Testing whether energies add for a quartic single well

(a) A particle on the line has H = −d²/dx² + V with V = x⁴/2 + x²/2 − 9x (ħ²/2m = 1). E₀ is its lowest energy. Let e₁ and e₂ be the corresponding energies with V replaced by V₁ = x⁴/4 + x²/2 and by V₂ = x⁴/4 − 9x. Prove or refute the claim E₀ ≥ e₁ + e₂.
(b) As in (a), with V = x⁴/2 + 4x² − 9x, V₁ = x⁴/2 and V₂ = 4x² − 9x.
(c) As in (a), with V = x⁴/2 + 9x² − 9x, V₁ = x⁴/2 and V₂ = 9x² − 9x.

Bounds are rounded outwards (lower ones down, upper ones up). Percentages and bounds on e₁ + e₂ come from the rounded numbers as printed.

(a) Adding the two Hamiltonians counts the kinetic energy twice, so the claim is not automatic. For real W(x), integrating ‖ψ′ + Wψ‖² by parts gives H = A†A + U, with A = d/dx + W and U = V + W′ − W². As A†A ≥ 0, H ≥ inf U, and a number lies under U if the difference can be written with no negative term.

For V₁. Take ψ = φ = e^(−x²/2), so that ψ′/φ = −x. Averaging over the normalized φ², x is Gaussian with mean 0 and variance 1/2, so ⟨x²⟩ = 1/2 and ⟨x⁴⟩ = 3/4. Then
  kinetic = ⟨x²⟩ = 1/2
  potential = ⟨x⁴/4 + x²/2⟩ = 3/16 + 1/4 = 7/16
and e₁ ≤ 1/2 + 7/16 = 15/16 < 0.94.

For V₂. Take ψ = φ = e^(−5(x − 2)²/4), so that ψ′/φ = 5 − 5x/2. Averaging over the normalized φ², x is Gaussian with mean 2 and variance 1/5, so ⟨x⟩ = 2, ⟨x²⟩ = 21/5 and ⟨x⁴⟩ = 523/25. Then
  kinetic = ⟨25x²/4 − 25x + 25⟩ = 105/4 − 50 + 25 = 5/4
  potential = ⟨x⁴/4 − 9x⟩ = 523/100 − 18 = −1277/100
and e₂ ≤ 5/4 − 1277/100 = −288/25 = −11.52.

For V. With W = ax², U = (1/2 − a²)x⁴ + x²/2 + (2a − 9)x, and inf U is largest near a = 0.252. For W = x²/6,
  W′ = x/3 and W² = x⁴/36
  U = 17x⁴/36 + x²/2 − 26x/3
  U + 238/25 = 17x⁴/36 + x²/2 − 26x/3 + 238/25 = (17/36)(x² − 12/5)² + (83/30)(x − 130/83)² + 16/1245 ≥ 0
so E₀ ≥ −238/25 = −9.52.

So e₁ + e₂ ≤ −10.58 < −9.52 ≤ E₀, and the claim is true here. Numerically (uncertified) e₁ ≈ 0.926, e₂ ≈ −11.535 and E₀ ≈ −7.147, so the sum is off by 127% of the zero-point energy (2.72).

(b) For V₁. Take ψ = φ = e^(−x²/2), so that ψ′/φ = −x. Averaging over the normalized φ², x is Gaussian with mean 0 and variance 1/2, so ⟨x²⟩ = 1/2 and ⟨x⁴⟩ = 3/4. Then
  kinetic = ⟨x²⟩ = 1/2
  potential = ⟨x⁴/2⟩ = 3/8
and e₁ ≤ 1/2 + 3/8 = 7/8 < 0.88.

For V₂. Take ψ = φ = e^(−(x − 9/8)²), so that ψ′/φ = 9/4 − 2x. Averaging over the normalized φ², x is Gaussian with mean 9/8 and variance 1/4, so ⟨x⟩ = 9/8 and ⟨x²⟩ = 97/64. Then
  kinetic = ⟨4x² − 9x + 81/16⟩ = 97/16 − 81/8 + 81/16 = 1
  potential = ⟨4x² − 9x⟩ = 97/16 − 81/8 = −65/16
and e₂ ≤ 1 − 65/16 = −49/16 < −3.06.

For V. With W = kx² + bx + a, U = (1/2 − k²)x⁴ − 2bkx³ + (−2ak − b² + 4)x² + (−2ab + 2k − 9)x + b − a², and inf U is largest near a = −1.96, b = 1.95 and k = 0.336. For W = x²/3 + 59x/30 − 59/30,
  W′ = 2x/3 + 59/30 and W² = x⁴/9 + 59x³/45 + 767x²/300 − 3481x/450 + 3481/900
  U = 7x⁴/18 − 59x³/45 + 433x²/300 − 269x/450 − 1711/900
  U + 1511/750 = (x − 7/5)²[(7/18)(x − 2/7)² + 11/420] + x²/1050 ≥ 0
so E₀ ≥ −1511/750 > −2.02.

So e₁ + e₂ ≤ −2.18 < −2.02 ≤ E₀, and the claim is true here. Numerically (uncertified) e₁ ≈ 0.842, e₂ ≈ −3.062 and E₀ ≈ −1.965, so the sum is off by 9.9% of the zero-point energy (2.57).

(c) For V₁. With W = ax, U = x⁴/2 − a²x² + a, and inf U is largest near a = 0.794. For W = 3x/4,
  W′ = 3/4 and W² = 9x²/16
  U = x⁴/2 − 9x²/16 + 3/4
  U − 303/512 = x⁴/2 − 9x²/16 + 81/512 = (1/2)(x² − 9/16)² ≥ 0
so e₁ ≥ 303/512 > 0.59.

For V₂. With W = bx + a, U = (9 − b²)x² − (2ab + 9)x + b − a², and inf U is largest near a = −1.50 and b = 3.00. For W = 3x − 3/2,
  W′ = 3 and W² = 9x² − 9x + 9/4
  U = 3/4
so e₂ ≥ 3/4 = 0.75.

For V. Take ψ = φ = e^(−3(x − 1/2)²/2), so that ψ′/φ = 3/2 − 3x. Averaging over the normalized φ², x is Gaussian with mean 1/2 and variance 1/6, so ⟨x⟩ = 1/2, ⟨x²⟩ = 5/12 and ⟨x⁴⟩ = 19/48. Then
  kinetic = ⟨9x² − 9x + 9/4⟩ = 15/4 − 9/2 + 9/4 = 3/2
  potential = ⟨x⁴/2 + 9x² − 9x⟩ = 19/96 + 15/4 − 9/2 = −53/96
and E₀ ≤ 3/2 − 53/96 = 91/96 < 0.95.

So E₀ ≤ 0.95 < 1.34 ≤ e₁ + e₂, and the claim is false. Numerically (uncertified) e₁ ≈ 0.842, e₂ ≈ 0.750 and E₀ ≈ 0.927, so the sum is off by 21% of the zero-point energy (3.15).